# A lower bound for every wave function made of electron pairs in fixed orbitals: two C–C σ bonds and one C–N π bond of the molecule CC(C=N)OS with its C1–C2 bond stretched to 1.75 Å

The molecule C₃H₇NOS (SMILES CC(C=N)OS, with its heavy atoms numbered from the left), with its C1–C2 bond stretched from 1.53 to 1.75 Å. Bond lengths in Å: C2–C3 1.51; C3–N 1.25. We keep 6 electrons in 6 localized RHF/6-31G orbitals, and freeze the other 50. Filled in the mean field: 1 = σ(C2–C3), 2 = π(C3–N), 3 = σ(C1–C2). Empty: 4 = σ*(C1–C2), 5 = π*(C3–N), 6 = σ*(C2–C3). Only h_pp and the Coulomb and exchange integrals are kept, as no others matter below.

H = Σ h_pq E_pq + ½ Σ (pq|rs) (E_pq E_rs − δ_qr E_ps), where E_pq = a†_p↑ a_q↑ + a†_p↓ a_q↓. It is defined by these rounded integrals, in units of 10 millihartree, with h_pq = h_qp and (pq|rs) = (qp|rs) = (rs|pq). Any others are zero.
h11 = −296, h22 = −208, h33 = −241, h44 = −176, h55 = −187, h66 = −199
(11|11) = 70, (11|22) = 36, (11|33) = 39, (11|44) = 39, (11|55) = 42, (11|66) = 64, (22|22) = 50, (22|33) = 21, (22|44) = 21, (22|55) = 50, (22|66) = 36, (33|33) = 61, (33|44) = 57, (33|55) = 23, (33|66) = 39, (44|44) = 58, (44|55) = 23, (44|66) = 39, (55|55) = 54, (55|66) = 42, (66|66) = 63
(12|12) = 1, (13|13) = 2, (14|14) = 2, (15|15) = 2, (16|16) = 15, (25|25) = 16, (26|26) = 1, (34|34) = 15, (35|35) = 1, (36|36) = 2, (46|46) = 2, (56|56) = 2

Proved bounds are rounded outwards, the gaps between them come from the printed numbers, and a number after “at most” is rounded up. Means, estimates and other approximate numbers below are rounded one at a time, so a list of them can miss its exact total in the last digit, and one that shows as zero may just be small.

Let E be the lowest energy of 6 electrons among states in which each of these orbitals is either empty or doubly occupied (seniority zero). They include perfect pairing, the antisymmetrized geminal power and pair coupled cluster in these orbitals, so a lower bound on E limits the expectation value of H in any of those wave functions.

## Pairs as hard-core bosons

Let b_p = a_p↓ a_p↑ and N_p = b_p†b_p, which is 0 or 1. The b of different orbitals commute, and b_p b_p† = 1 − N_p. On these states
H = Σ_p (2 h_pp + (pp|pp)) N_p + Σ_{p<q} (4 (pp|qq) − 2 K_pq) N_p N_q + Σ_{p<q} K_pq (b_p†b_q + b_q†b_p),
with K_pq = (pq|pq). Count departures from the mean-field state Φ by x_i = 1 − N_i for its filled orbitals and x_a = N_a for its empty ones. Then the first two sums are
D = −931 + 228 x1 + 140 x2 + 185 x3 + 140 x4 + 102 x5 + 185 x6 + 142 x1x2 + 152 x1x3 − 152 x1x4 − 164 x1x5 − 226 x1x6 + 84 x2x3 − 84 x2x4 − 168 x2x5 − 142 x2x6 − 198 x3x4 − 90 x3x5 − 152 x3x6 + 92 x4x5 + 152 x4x6 + 164 x5x6

## A trial state

Moving a pair from i to a raises D by some Δ. If that were the only excitation, it would have the amplitude −t, with t = K/(Δ/2 + √(Δ²/4 + K²)), and would lower the energy by K t. These are the main ones.

| i → a | K | Δ | t | K t |
| --- | --- | --- | --- | --- |
| 1 → 4 | 2 | 216 | 0.009 | 0.02 |
| 1 → 5 | 2 | 166 | 0.012 | 0.02 |
| 1 → 6 | 15 | 187 | 0.080 | 1.20 |
| 2 → 5 | 16 | 74 | 0.207 | 3.31 |
| 2 → 6 | 1 | 183 | 0.005 | 0.01 |
| 3 → 4 | 15 | 127 | 0.1165 | 1.75 |
| 3 → 5 | 1 | 197 | 0.005 | 0.01 |
| 3 → 6 | 2 | 218 | 0.009 | 0.02 |

Tuning the amplitudes numerically for the lowest energy gives
ψ = exp(−0.01 b4†b1 − 0.01 b5†b1 − 0.08 b6†b1 − 0.21 b5†b2 − 0.12 b4†b3 − 0.01 b6†b3) Φ.
Summing exactly over its 15 configurations gives ⟨x⟩ ≈ (0.007, 0.042, 0.014, 0.014, 0.042, 0.006). D has the mean −924.82 and the hops −12.46, both rounded up, so E ≤ −937.28.

## A nearly linear bound on D

The squares will need a positive multiple of each x, so first get rid of most of D's products. They are large, but they are nearly those of the square of the total charge. With y_i = −x_i and y_a = x_a, the sum Σ y is zero, so we may subtract (Σ λ_p y_p)(Σ y). That takes λ_p + λ_q from the coefficient of each y_p y_q, and λ_p from that of x_p, as x² = x. If every y_p y_q had the same coefficient, taking each λ to be half of it would remove them all. In general we tune the λ numerically for the best final bound, together with the bounds on the products that remain. That tuning allows the square of any combination of the b, or of the b†, and not only the simpler squares in the next section. Tuning the λ, with general squares and nothing rounded, reaches a lower bound of about −937.41 (computed, not proved). With
λ = (110, 42, 42, 42, 50, 110),
D = −931 + 118 x1 + 98 x2 + 143 x3 + 98 x4 + 52 x5 + 75 x6 − 10 x1x2 − 4 x1x5 − 6 x1x6 − 76 x2x5 + 10 x2x6 − 114 x3x4 + 2 x3x5 + 4 x5x6
Keep each positive product k_ia x_i x_a whose filled and empty orbitals are joined by a hop, and drop the other positive products. Bound each negative one by its own x, using x_p (1 − x_q) ≥ 0:
−10 x1x2 ≥ −10 x1, −4 x1x5 ≥ −4 x1, −6 x1x6 ≥ −6 x6, −76 x2x5 ≥ −76 x2, −114 x3x4 ≥ −68 x3 − 46 x4
That leaves
D ≥ −931 + 104 x1 + 22 x2 + 75 x3 + 52 x4 + 52 x5 + 69 x6 + 10 x2x6 + 2 x3x5

## Squares that vanish to first order

To first order in its amplitudes, a state like ψ is annihilated by B_i = b_i† + Σ_a t_ia b_a† and by B_a = b_a + Σ_i t_ia b_i. Subtract Σ z_p B_p†B_p from H. Subtract the square of b_i†b_a + t_ia too, with the weight k_ia, which uses up a kept product and costs k_ia t_ia². That removes the hop between i and a exactly if t_ia = K_ia/(z_i + z_a + k_ia). The squares of the B also contain z_p x_p + r_p (1 − x_p), where r_p = Σ_q z_q t_pq², which we round up, and the r are what lowers the bound. A hop c between two filled or two empty orbitals becomes a square when |c| (x_p + x_q) is added, so that is taken from the x too. The z should be as large as all this allows. Subtracting μ Σ y trades the filled orbitals' coefficients against the empty ones'. The numerically tuned value μ = 14 leaves room for
z = (115.6, 36.7, 87.5, 37.4, 37.8, 52.4)
B1 = b1† + (2/153) b4† + (2/153.4) b5† + (15/168) b6†
B2 = b2† + (16/74.5) b5† + (1/99.1) b6†
B3 = b3† + (15/124.9) b4† + (1/127.3) b5† + (2/139.9) b6†
B4 = b4 + (2/153) b1 + (15/124.9) b3
B5 = b5 + (2/153.4) b1 + (16/74.5) b2 + (1/127.3) b3
B6 = b6 + (15/168) b1 + (1/99.1) b2 + (2/139.9) b3

The squares' cross terms also change the hops between two filled or two empty orbitals, to c = K_pq − Σ_s z_s t_ps t_qs. The table below adds up their unrounded sizes for each orbital, and rounds up. The c are about
0.85 for 1–2, 1.87 for 1–3, −0.07 for 2–3, −0.10 for 4–5, 1.71 for 4–6, 1.78 for 5–6

| orbital | coefficient of x, with μ | z | r | sizes of its leftover hops | what is left |
| --- | --- | --- | --- | --- | --- |
| 1 | 118 | 115.6 | 0.431 | 2.72 | 0.111 |
| 2 | 36 | 36.7 | 1.749 | 0.92 | 0.129 |
| 3 | 89 | 87.5 | 0.553 | 1.95 | 0.103 |
| 4 | 38 | 37.4 | 1.282 | 1.82 | 0.062 |
| 5 | 38 | 37.8 | 1.718 | 1.88 | 0.038 |
| 6 | 55 | 52.4 | 0.944 | 3.5 | 0.044 |

No leftover is negative. The terms k t² add up to at most 0.002. Hence E ≥ −931 − 0.431 − 1.749 − 0.553 − 1.282 − 1.718 − 0.944 − 0.002 = −937.679.

The lower bound is at most 0.40 below the upper bound. Evaluating each nonnegative part in ψ shows where that slack lies.

| part | slack |
| --- | --- |
| the squares for the filled orbitals | 0.02 |
| the squares for the empty orbitals | 0.02 |
| the squares for the leftover hops | 0.23 |
| the squares of the b_i†b_a + t | 0.01 |
| the products that were dropped or bounded | 0.10 |
| the leftover terms in x, and rounding | 0.01 |
| rounding of the total and of the rows above | 0.01 |

## Putting the other hops to work

A hop K between two filled or two empty orbitals was paid for by the plain square of b_p + b_q or its adjoint, which doesn't vanish on ψ. Use the square of B_p + B_q instead. It pays for part of the main hops as well, and should win back up to about K Σ_s (t_ps + t_qs)².

| hop | K | estimated gain |
| --- | --- | --- |
| 1–2 | 1 | 0.06 |
| 1–3 | 2 | 0.06 |
| 4–6 | 2 | 0.06 |
| 5–6 | 2 | 0.12 |

Do this for 1–2, 1–3, 4–6 and 5–6. So subtract Σ Z_pq B_p†B_q, where the matrix Z has z on its diagonal and these K off it, and is positive definite. The amplitudes must now solve Σ_j Z_ij t_ja + Σ_b t_ib Z_ba + k_ia t_ia = K_ia, and r_p = Σ t_pq Z_qs t_sp. With μ = 15, take
z = (119.1, 38.4, 90.3, 37.8, 38.3, 54.4)
B1 = b1† + 0.0102 b4† + 0.0102 b5† + 0.0861 b6†
B2 = b2† − 0.0003 b4† + 0.2083 b5† + 0.0048 b6†
B3 = b3† + 0.1168 b4† + 0.0073 b5† + 0.0109 b6†
B4 = b4 + 0.0102 b1 − 0.0003 b2 + 0.1168 b3
B5 = b5 + 0.0102 b1 + 0.2083 b2 + 0.0073 b3
B6 = b6 + 0.0861 b1 + 0.0048 b2 + 0.0109 b3

The squares' cross terms also change the hops between two filled or two empty orbitals, to c = K_pq − Z_pq − Σ t_ps Z_su t_uq. The table below adds up their unrounded sizes for each orbital, and rounds up. The c are about
−0.14 for 1–2, −0.12 for 1–3, −0.07 for 2–3, −0.09 for 4–5, −0.24 for 4–6, −0.17 for 5–6

| orbital | coefficient of x, with μ | z | r | sizes of its leftover hops | what is left |
| --- | --- | --- | --- | --- | --- |
| 1 | 119 | 119.1 | 0.419 | 0.27 | 0.049 |
| 2 | 37 | 38.4 | 1.668 | 0.21 | 0.058 |
| 3 | 90 | 90.3 | 0.53 | 0.19 | 0.04 |
| 4 | 37 | 37.8 | 1.25 | 0.34 | 0.11 |
| 5 | 37 | 38.3 | 1.688 | 0.27 | 0.118 |
| 6 | 54 | 54.4 | 0.9 | 0.41 | 0.09 |

No leftover is negative. Rounding the amplitudes leaves hops between filled and empty orbitals whose sizes add up to at most 0.035. The terms k t² add up to at most 0.001. Hence E ≥ −931 − 0.419 − 1.668 − 0.53 − 1.25 − 1.688 − 0.9 − 0.035 − 0.001 = −937.491.

The lower bound is at most 0.22 below the upper bound. Evaluating each nonnegative part in ψ shows where that slack lies.

| part | slack |
| --- | --- |
| the squares for the filled orbitals | 0.01 |
| the squares for the empty orbitals | 0.01 |
| the squares for the leftover hops | 0.03 |
| the squares of the b_i†b_a + t | 0.00 |
| the products that were dropped or bounded | 0.10 |
| the leftover terms in x, and rounding | 0.05 |
| rounding of the total and of the rows above | 0.02 |

## Testing a natural-orbital functional

Piris's functional PNOF7 prescribes the means of x_p x_q and b_p†b_q directly, without a wave function. Pair the orbitals as 1–6, 2–5 and 3–4, and let φ_p = √(⟨x_p⟩(1 − ⟨x_p⟩)). The two orbitals of a pair are excited together, with ⟨b_i†b_a⟩ = −φ_i. Orbitals of different pairs are excited independently, and yet have ⟨b_p†b_q⟩ = −φ_p φ_q. With ⟨x⟩ = 0.008, 0.044 and 0.015 for the pairs, which is near its minimum, and 0 for any other orbital, its energy is about −937.67. That is below the bound, so no paired state has these means, and some part of the proof must be negative for them.

| part | value for PNOF7 |
| --- | --- |
| the squares for the filled orbitals | −0.20 |
| the squares for the empty orbitals | −0.20 |
| the squares for the leftover hops | 0.06 |
| the squares of the b_i†b_a + t | 0.00 |
| the products that were dropped or bounded | 0.11 |
| the leftover terms in x, and rounding | 0.05 |

## Result

So, rounding outwards, −937.50 ≤ E ≤ −937.28 is proved for this Hamiltonian. The window is 0.22 wide (about 2.2 millihartree), against the 6.28 by which the upper bound lies below the mean-field determinant. Diagonalizing in floating point gives E ≈ −937.30, which isn't part of the proof.

# The same method for two C–C σ bonds and one C–N π bond of the molecule CC(C=N)OS with its C1–C2 bond stretched to 2.85 Å

The molecule C₃H₇NOS (SMILES CC(C=N)OS, with its heavy atoms numbered from the left), with its C1–C2 bond stretched from 1.53 to 2.85 Å. Bond lengths in Å: C2–C3 1.51; C3–N 1.25. We keep 6 electrons in 6 localized RHF/6-31G orbitals, and freeze the other 50. Filled in the mean field: 1 = σ(C2–C3), 2 = π(C3–N), 3 = σ(C1–C2). Empty: 4 = σ*(C1–C2), 5 = π*(C3–N), 6 = σ*(C2–C3). Only h_pp and the Coulomb and exchange integrals are kept, as no others matter below.

H = Σ h_pq E_pq + ½ Σ (pq|rs) (E_pq E_rs − δ_qr E_ps), where E_pq = a†_p↑ a_q↑ + a†_p↓ a_q↓. It is defined by these rounded integrals, in units of 10 millihartree, with h_pq = h_qp and (pq|rs) = (qp|rs) = (rs|pq). Any others are zero.
h11 = −285, h22 = −203, h33 = −181, h44 = −160, h55 = −181, h66 = −187
(11|11) = 70, (11|22) = 36, (11|33) = 33, (11|44) = 32, (11|55) = 41, (11|66) = 64, (22|22) = 49, (22|33) = 20, (22|44) = 19, (22|55) = 49, (22|66) = 36, (33|33) = 41, (33|44) = 41, (33|55) = 22, (33|66) = 33, (44|44) = 44, (44|55) = 21, (44|66) = 32, (55|55) = 53, (55|66) = 42, (66|66) = 63
(12|12) = 2, (13|13) = 2, (14|14) = 2, (15|15) = 2, (16|16) = 15, (23|23) = 1, (24|24) = 1, (25|25) = 15, (26|26) = 1, (34|34) = 16, (35|35) = 1, (36|36) = 1, (45|45) = 1, (46|46) = 2, (56|56) = 2

Let E be the lowest energy of 6 electrons among states in which each of these orbitals is either empty or doubly occupied (seniority zero).

## Pairs as hard-core bosons

On these states
H = Σ_p (2 h_pp + (pp|pp)) N_p + Σ_{p<q} (4 (pp|qq) − 2 K_pq) N_p N_q + Σ_{p<q} K_pq (b_p†b_q + b_q†b_p),
with K_pq = (pq|pq). Count departures from the mean-field state Φ by x_i = 1 − N_i for its filled orbitals and x_a = N_a for its empty ones. Then the first two sums are
D = −832 + 232 x1 + 139 x2 + 115 x3 + 54 x4 + 103 x5 + 187 x6 + 140 x1x2 + 128 x1x3 − 124 x1x4 − 160 x1x5 − 226 x1x6 + 78 x2x3 − 74 x2x4 − 166 x2x5 − 142 x2x6 − 132 x3x4 − 86 x3x5 − 130 x3x6 + 82 x4x5 + 124 x4x6 + 164 x5x6

## A trial state

| i → a | K | Δ | t | K t |
| --- | --- | --- | --- | --- |
| 1 → 4 | 2 | 162 | 0.012 | 0.02 |
| 1 → 5 | 2 | 175 | 0.011 | 0.02 |
| 1 → 6 | 15 | 193 | 0.077 | 1.16 |
| 2 → 4 | 1 | 119 | 0.008 | 0.01 |
| 2 → 5 | 15 | 76 | 0.190 | 2.85 |
| 2 → 6 | 1 | 184 | 0.005 | 0.01 |
| 3 → 4 | 16 | 37 | 0.3724 | 5.96 |
| 3 → 5 | 1 | 132 | 0.008 | 0.01 |
| 3 → 6 | 1 | 172 | 0.006 | 0.01 |

Tuning the amplitudes numerically for the lowest energy gives
ψ = exp(−0.01 b4†b1 − 0.01 b5†b1 − 0.08 b6†b1 − 0.19 b5†b2 − 0.37 b4†b3) Φ.
Summing exactly over its 12 configurations gives ⟨x⟩ ≈ (0.007, 0.035, 0.120, 0.120, 0.035, 0.006). D has the mean −823.64 and the hops −18.34, both rounded up, so E ≤ −841.98.

## A nearly linear bound on D

With y_i = −x_i and y_a = x_a, the sum Σ y is zero, so we may subtract (Σ λ_p y_p)(Σ y). Tuning the λ, with general squares and nothing rounded, reaches a lower bound of about −842.09 (computed, not proved). With
λ = (99, 49, 29, 25, 57, 101),
D = −832 + 133 x1 + 90 x2 + 86 x3 + 29 x4 + 46 x5 + 86 x6 − 8 x1x2 − 4 x1x5 − 26 x1x6 − 60 x2x5 + 8 x2x6 − 78 x3x4 − 2 x4x6 + 6 x5x6
Keep each positive product k_ia x_i x_a whose filled and empty orbitals are joined by a hop, and drop the other positive products. Bound each negative one by its own x, using x_p (1 − x_q) ≥ 0:
−8 x1x2 ≥ −8 x1, −4 x1x5 ≥ −4 x1, −26 x1x6 ≥ −26 x6, −60 x2x5 ≥ −60 x2, −78 x3x4 ≥ −78 x3, −2 x4x6 ≥ −2 x6
That leaves
D ≥ −832 + 121 x1 + 30 x2 + 8 x3 + 29 x4 + 46 x5 + 58 x6 + 8 x2x6

## Squares that vanish to first order

Subtract Σ z_p B_p†B_p from H. Subtract the square of b_i†b_a + t_ia too, with the weight k_ia, which uses up a kept product and costs k_ia t_ia². That removes the hop between i and a exactly if t_ia = K_ia/(z_i + z_a + k_ia). The numerically tuned value μ = 11 leaves room for
z = (128.6, 39.7, 19.6, 18.9, 34.1, 44.4)
B1 = b1† + (2/147.5) b4† + (2/162.7) b5† + (15/173) b6†
B2 = b2† + (1/58.6) b4† + (15/73.8) b5† + (1/92.1) b6†
B3 = b3† + (16/38.5) b4† + (1/53.7) b5† + (1/64) b6†
B4 = b4 + (2/147.5) b1 + (1/58.6) b2 + (16/38.5) b3
B5 = b5 + (2/162.7) b1 + (15/73.8) b2 + (1/53.7) b3
B6 = b6 + (15/173) b1 + (1/92.1) b2 + (1/64) b3

The squares' cross terms also change the hops between two filled or two empty orbitals, to c = K_pq − Σ_s z_s t_ps t_qs. The table below adds up their unrounded sizes for each orbital, and rounds up. The c are about
1.87 for 1–2, 1.83 for 1–3, 0.73 for 2–3, 0.69 for 4–5, 1.71 for 4–6, 1.77 for 5–6

| orbital | coefficient of x, with μ | z | r | sizes of its leftover hops | what is left |
| --- | --- | --- | --- | --- | --- |
| 1 | 132 | 128.6 | 0.343 | 3.7 | 0.043 |
| 2 | 41 | 39.7 | 1.42 | 2.6 | 0.12 |
| 3 | 19 | 19.6 | 3.287 | 2.56 | 0.127 |
| 4 | 18 | 18.9 | 3.421 | 2.41 | 0.111 |
| 5 | 35 | 34.1 | 1.667 | 2.46 | 0.107 |
| 6 | 47 | 44.4 | 0.977 | 3.49 | 0.087 |

No leftover is negative. The terms k t² add up to at most 0.001. Hence E ≥ −832 − 0.343 − 1.42 − 3.287 − 3.421 − 1.667 − 0.977 − 0.001 = −843.116.

The lower bound is at most 1.14 below the upper bound.

| part | slack |
| --- | --- |
| the squares for the filled orbitals | 0.08 |
| the squares for the empty orbitals | 0.08 |
| the squares for the leftover hops | 0.84 |
| the squares of the b_i†b_a + t | 0.00 |
| the products that were dropped or bounded | 0.09 |
| the leftover terms in x, and rounding | 0.04 |
| rounding of the total and of the rows above | 0.01 |

## Putting the other hops to work

A hop K between two filled or two empty orbitals was paid for by the plain square of b_p + b_q or its adjoint, which doesn't vanish on ψ. Use the square of B_p + B_q instead.

| hop | K | estimated gain |
| --- | --- | --- |
| 1–2 | 2 | 0.11 |
| 1–3 | 2 | 0.39 |
| 2–3 | 1 | 0.24 |
| 4–5 | 1 | 0.24 |
| 4–6 | 2 | 0.39 |
| 5–6 | 2 | 0.11 |

Do this for 1–2, 1–3, 2–3, 4–5, 4–6 and 5–6. So subtract Σ Z_pq B_p†B_q, where the matrix Z has z on its diagonal and these K off it, and is positive definite. The amplitudes must now solve Σ_j Z_ij t_ja + Σ_b t_ib Z_ba + k_ia t_ia = K_ia, and r_p = Σ t_pq Z_qs t_sp. With μ = 11, take
z = (132, 42, 21.6, 20.7, 36.1, 47.5)
B1 = b1† + 0.0069 b4† + 0.0085 b5† + 0.0833 b6†
B2 = b2† + 0.0065 b4† + 0.1916 b5† + 0.0045 b6†
B3 = b3† + 0.3776 b4† + 0.0071 b5† + 0.0009 b6†
B4 = b4 + 0.0069 b1 + 0.0065 b2 + 0.3776 b3
B5 = b5 + 0.0085 b1 + 0.1916 b2 + 0.0071 b3
B6 = b6 + 0.0833 b1 + 0.0045 b2 + 0.0009 b3

The squares' cross terms also change the hops between two filled or two empty orbitals, to c = K_pq − Z_pq − Σ t_ps Z_su t_uq. The table below adds up their unrounded sizes for each orbital, and rounds up. The c are about
−0.11 for 1–2, −0.13 for 1–3, −0.18 for 2–3, −0.20 for 4–5, −0.15 for 4–6, −0.16 for 5–6

| orbital | coefficient of x, with μ | z | r | sizes of its leftover hops | what is left |
| --- | --- | --- | --- | --- | --- |
| 1 | 132 | 132 | 0.339 | 0.24 | 0.099 |
| 2 | 41 | 42 | 1.334 | 0.29 | 0.044 |
| 3 | 19 | 21.6 | 2.961 | 0.31 | 0.051 |
| 4 | 18 | 20.7 | 3.104 | 0.35 | 0.054 |
| 5 | 35 | 36.1 | 1.562 | 0.37 | 0.092 |
| 6 | 47 | 47.5 | 0.919 | 0.32 | 0.099 |

No leftover is negative. Rounding the amplitudes leaves hops between filled and empty orbitals whose sizes add up to at most 0.023. The terms k t² add up to at most 0.001. Hence E ≥ −832 − 0.339 − 1.334 − 2.961 − 3.104 − 1.562 − 0.919 − 0.023 − 0.001 = −842.243.

The lower bound is at most 0.27 below the upper bound.

| part | slack |
| --- | --- |
| the squares for the filled orbitals | 0.01 |
| the squares for the empty orbitals | 0.01 |
| the squares for the leftover hops | 0.10 |
| the squares of the b_i†b_a + t | 0.00 |
| the products that were dropped or bounded | 0.09 |
| the leftover terms in x, and rounding | 0.05 |
| rounding of the total and of the rows above | 0.01 |

## Testing a natural-orbital functional

Piris's functional PNOF7 prescribes the means of x_p x_q and b_p†b_q directly, without a wave function. Pair the orbitals as 1–6, 2–5 and 3–4, and let φ_p = √(⟨x_p⟩(1 − ⟨x_p⟩)). With ⟨x⟩ = 0.009, 0.044 and 0.137 for the pairs, which is near its minimum, and 0 for any other orbital, its energy is about −843.13. That is below the bound, so no paired state has these means, and some part of the proof must be negative for them.

| part | value for PNOF7 |
| --- | --- |
| the squares for the filled orbitals | −0.67 |
| the squares for the empty orbitals | −0.60 |
| the squares for the leftover hops | 0.20 |
| the squares of the b_i†b_a + t | 0.00 |
| the products that were dropped or bounded | 0.12 |
| the leftover terms in x, and rounding | 0.05 |
| rounding of the total and of the rows above | 0.01 |

## Result

So, rounding outwards, −842.25 ≤ E ≤ −841.98 is proved for this Hamiltonian. The window is 0.27 wide (about 2.7 millihartree), against the 9.98 by which the upper bound lies below the mean-field determinant. Diagonalizing in floating point gives E ≈ −842.00, which isn't part of the proof.

# The same method for two C–C σ bonds and one C–N π bond of the molecule CC(C=N)OS with its C1–C2 bond stretched to 3.45 Å

The molecule C₃H₇NOS (SMILES CC(C=N)OS, with its heavy atoms numbered from the left), with its C1–C2 bond stretched from 1.53 to 3.45 Å. Bond lengths in Å: C2–C3 1.51; C3–N 1.25. We keep 6 electrons in 6 localized RHF/6-31G orbitals, and freeze the other 50. Filled in the mean field: 1 = σ(C2–C3), 2 = π(C3–N), 3 = σ(C1–C2). Empty: 4 = σ*(C1–C2), 5 = π*(C3–N), 6 = σ*(C2–C3). Only h_pp and the Coulomb and exchange integrals are kept, as no others matter below.

H = Σ h_pq E_pq + ½ Σ (pq|rs) (E_pq E_rs − δ_qr E_ps), where E_pq = a†_p↑ a_q↑ + a†_p↓ a_q↓. It is defined by these rounded integrals, in units of 10 millihartree, with h_pq = h_qp and (pq|rs) = (qp|rs) = (rs|pq). Any others are zero.
h11 = −282, h22 = −200, h33 = −170, h44 = −150, h55 = −179, h66 = −184
(11|11) = 70, (11|22) = 35, (11|33) = 32, (11|44) = 30, (11|55) = 41, (11|66) = 64, (22|22) = 48, (22|33) = 20, (22|44) = 19, (22|55) = 49, (22|66) = 36, (33|33) = 37, (33|44) = 37, (33|55) = 22, (33|66) = 32, (44|44) = 40, (44|55) = 20, (44|66) = 30, (55|55) = 53, (55|66) = 43, (66|66) = 63
(12|12) = 1, (13|13) = 2, (14|14) = 2, (15|15) = 2, (16|16) = 15, (23|23) = 1, (24|24) = 1, (25|25) = 15, (26|26) = 1, (34|34) = 17, (35|35) = 2, (36|36) = 1, (45|45) = 1, (46|46) = 1, (56|56) = 2

Let E be the lowest energy of 6 electrons among states in which each of these orbitals is either empty or doubly occupied (seniority zero).

## Pairs as hard-core bosons

On these states
H = Σ_p (2 h_pp + (pp|pp)) N_p + Σ_{p<q} (4 (pp|qq) − 2 K_pq) N_p N_q + Σ_{p<q} K_pq (b_p†b_q + b_q†b_p),
with K_pq = (pq|pq). Count departures from the mean-field state Φ by x_i = 1 − N_i for its filled orbitals and x_a = N_a for its empty ones. Then the first two sums are
D = −809 + 232 x1 + 136 x2 + 101 x3 + 44 x4 + 105 x5 + 189 x6 + 138 x1x2 + 124 x1x3 − 116 x1x4 − 160 x1x5 − 226 x1x6 + 78 x2x3 − 74 x2x4 − 166 x2x5 − 142 x2x6 − 114 x3x4 − 84 x3x5 − 126 x3x6 + 78 x4x5 + 118 x4x6 + 168 x5x6

## A trial state

| i → a | K | Δ | t | K t |
| --- | --- | --- | --- | --- |
| 1 → 4 | 2 | 160 | 0.012 | 0.02 |
| 1 → 5 | 2 | 177 | 0.011 | 0.02 |
| 1 → 6 | 15 | 195 | 0.0765 | 1.15 |
| 2 → 4 | 1 | 106 | 0.009 | 0.01 |
| 2 → 5 | 15 | 75 | 0.1926 | 2.89 |
| 2 → 6 | 1 | 183 | 0.005 | 0.01 |
| 3 → 4 | 17 | 31 | 0.4415 | 7.51 |
| 3 → 5 | 2 | 122 | 0.016 | 0.03 |
| 3 → 6 | 1 | 164 | 0.006 | 0.01 |

Tuning the amplitudes numerically for the lowest energy gives
ψ = exp(−0.01 b4†b1 − 0.01 b5†b1 − 0.08 b6†b1 − 0.19 b5†b2 − 0.44 b4†b3 − 0.01 b5†b3) Φ.
Summing exactly over its 14 configurations gives ⟨x⟩ ≈ (0.007, 0.035, 0.162, 0.162, 0.035, 0.006). D has the mean −800.09 and the hops −20.48, both rounded up, so E ≤ −820.57.

## A nearly linear bound on D

With y_i = −x_i and y_a = x_a, the sum Σ y is zero, so we may subtract (Σ λ_p y_p)(Σ y). Tuning the λ, with general squares and nothing rounded, reaches a lower bound of about −820.79 (computed, not proved). With
λ = (94, 48, 30, 24, 54, 96),
D = −809 + 138 x1 + 88 x2 + 71 x3 + 20 x4 + 51 x5 + 93 x6 − 4 x1x2 + 2 x1x4 − 12 x1x5 − 36 x1x6 − 2 x2x4 − 64 x2x5 + 2 x2x6 − 60 x3x4 − 2 x4x6 + 18 x5x6
Keep each positive product k_ia x_i x_a whose filled and empty orbitals are joined by a hop, and drop the other positive products. Bound each negative one by its own x, using x_p (1 − x_q) ≥ 0:
−4 x1x2 ≥ −4 x1, −12 x1x5 ≥ −12 x1, −36 x1x6 ≥ −36 x6, −2 x2x4 ≥ −2 x2, −64 x2x5 ≥ −64 x2, −60 x3x4 ≥ −50 x3 − 10 x4, −2 x4x6 ≥ −2 x6
That leaves
D ≥ −809 + 122 x1 + 22 x2 + 21 x3 + 10 x4 + 51 x5 + 55 x6 + 2 x1x4 + 2 x2x6

## Squares that vanish to first order

Subtract Σ z_p B_p†B_p from H. Subtract the square of b_i†b_a + t_ia too, with the weight k_ia, which uses up a kept product and costs k_ia t_ia². That removes the hop between i and a exactly if t_ia = K_ia/(z_i + z_a + k_ia). The numerically tuned value μ = −5 leaves room for
z = (114.8, 18, 17.8, 17.7, 54.3, 58.2)
B1 = b1† + (2/134.5) b4† + (2/169.1) b5† + (15/173) b6†
B2 = b2† + (1/35.7) b4† + (15/72.3) b5† + (1/78.2) b6†
B3 = b3† + (17/35.5) b4† + (2/72.1) b5† + (1/76) b6†
B4 = b4 + (2/134.5) b1 + (1/35.7) b2 + (17/35.5) b3
B5 = b5 + (2/169.1) b1 + (15/72.3) b2 + (2/72.1) b3
B6 = b6 + (15/173) b1 + (1/78.2) b2 + (1/76) b3

The squares' cross terms also change the hops between two filled or two empty orbitals, to c = K_pq − Σ_s z_s t_ps t_qs. The table below adds up their unrounded sizes for each orbital, and rounds up. The c are about
0.79 for 1–2, 1.79 for 1–3, 0.44 for 2–3, 0.64 for 4–5, 0.73 for 4–6, 1.83 for 5–6

| orbital | coefficient of x, with μ | z | r | sizes of its leftover hops | what is left |
| --- | --- | --- | --- | --- | --- |
| 1 | 117 | 114.8 | 0.45 | 2.59 | 0.06 |
| 2 | 17 | 18 | 2.361 | 1.24 | 0.121 |
| 3 | 16 | 17.8 | 4.111 | 2.24 | 0.071 |
| 4 | 15 | 17.7 | 4.122 | 1.38 | 0.042 |
| 5 | 56 | 54.3 | 0.805 | 2.47 | 0.035 |
| 6 | 60 | 58.2 | 0.87 | 2.57 | 0.1 |

No leftover is negative. The terms k t² add up to at most 0.001. Hence E ≥ −809 − 0.45 − 2.361 − 4.111 − 4.122 − 0.805 − 0.87 − 0.001 = −821.72.

The lower bound is at most 1.15 below the upper bound.

| part | slack |
| --- | --- |
| the squares for the filled orbitals | 0.06 |
| the squares for the empty orbitals | 0.09 |
| the squares for the leftover hops | 0.77 |
| the squares of the b_i†b_a + t | 0.00 |
| the products that were dropped or bounded | 0.18 |
| the leftover terms in x, and rounding | 0.03 |
| rounding of the total and of the rows above | 0.02 |

## Putting the other hops to work

A hop K between two filled or two empty orbitals was paid for by the plain square of b_p + b_q or its adjoint, which doesn't vanish on ψ. Use the square of B_p + B_q instead.

| hop | K | estimated gain |
| --- | --- | --- |
| 1–2 | 1 | 0.06 |
| 1–3 | 2 | 0.51 |
| 2–3 | 1 | 0.31 |
| 4–5 | 1 | 0.31 |
| 4–6 | 1 | 0.25 |
| 5–6 | 2 | 0.12 |

Do this for 1–2, 1–3, 2–3, 4–5, 4–6 and 5–6. So subtract Σ Z_pq B_p†B_q, where the matrix Z has z on its diagonal and these K off it, and is positive definite. The amplitudes must now solve Σ_j Z_ij t_ja + Σ_b t_ib Z_ba + k_ia t_ia = K_ia, and r_p = Σ t_pq Z_qs t_sp. With μ = −5, take
z = (117.1, 18.6, 19.2, 18.4, 56.3, 60.4)
B1 = b1† + 0.0072 b4† + 0.0092 b5† + 0.0843 b6†
B2 = b2† + 0.0091 b4† + 0.1996 b5† + 0.0062 b6†
B3 = b3† + 0.4509 b4† + 0.0175 b5† + 0.0043 b6†
B4 = b4 + 0.0072 b1 + 0.0091 b2 + 0.4509 b3
B5 = b5 + 0.0092 b1 + 0.1996 b2 + 0.0175 b3
B6 = b6 + 0.0843 b1 + 0.0062 b2 + 0.0043 b3

The squares' cross terms also change the hops between two filled or two empty orbitals, to c = K_pq − Z_pq − Σ t_ps Z_su t_uq. The table below adds up their unrounded sizes for each orbital, and rounds up. The c are about
−0.17 for 1–2, −0.14 for 1–3, −0.37 for 2–3, −0.29 for 4–5, −0.19 for 4–6, −0.14 for 5–6

| orbital | coefficient of x, with μ | z | r | sizes of its leftover hops | what is left |
| --- | --- | --- | --- | --- | --- |
| 1 | 117 | 117.1 | 0.44 | 0.31 | 0.03 |
| 2 | 17 | 18.6 | 2.256 | 0.55 | 0.106 |
| 3 | 16 | 19.2 | 3.78 | 0.51 | 0.07 |
| 4 | 15 | 18.4 | 3.933 | 0.49 | 0.043 |
| 5 | 56 | 56.3 | 0.769 | 0.43 | 0.039 |
| 6 | 60 | 60.4 | 0.836 | 0.33 | 0.106 |

No leftover is negative. Rounding the amplitudes leaves hops between filled and empty orbitals whose sizes add up to at most 0.024. The terms k t² add up to at most 0.001. Hence E ≥ −809 − 0.44 − 2.256 − 3.78 − 3.933 − 0.769 − 0.836 − 0.024 − 0.001 = −821.039.

The lower bound is at most 0.47 below the upper bound.

| part | slack |
| --- | --- |
| the squares for the filled orbitals | 0.01 |
| the squares for the empty orbitals | 0.02 |
| the squares for the leftover hops | 0.19 |
| the squares of the b_i†b_a + t | 0.00 |
| the products that were dropped or bounded | 0.18 |
| the leftover terms in x, and rounding | 0.05 |
| rounding of the total and of the rows above | 0.02 |

## Testing a natural-orbital functional

Piris's functional PNOF7 prescribes the means of x_p x_q and b_p†b_q directly, without a wave function. Pair the orbitals as 1–6, 2–5 and 3–4, and let φ_p = √(⟨x_p⟩(1 − ⟨x_p⟩)). With ⟨x⟩ = 0.009, 0.047 and 0.181 for the pairs, which is near its minimum, and 0 for any other orbital, its energy is about −821.89. That is below the bound, so no paired state has these means, and some part of the proof must be negative for them.

| part | value for PNOF7 |
| --- | --- |
| the squares for the filled orbitals | −0.77 |
| the squares for the empty orbitals | −0.76 |
| the squares for the leftover hops | 0.37 |
| the squares of the b_i†b_a + t | 0.00 |
| the products that were dropped or bounded | 0.24 |
| the leftover terms in x, and rounding | 0.06 |
| rounding of the total and of the rows above | 0.01 |

## Result

So, rounding outwards, −821.04 ≤ E ≤ −820.57 is proved for this Hamiltonian. The window is 0.47 wide (about 4.7 millihartree), against the 11.57 by which the upper bound lies below the mean-field determinant. Diagonalizing in floating point gives E ≈ −820.59, which isn't part of the proof.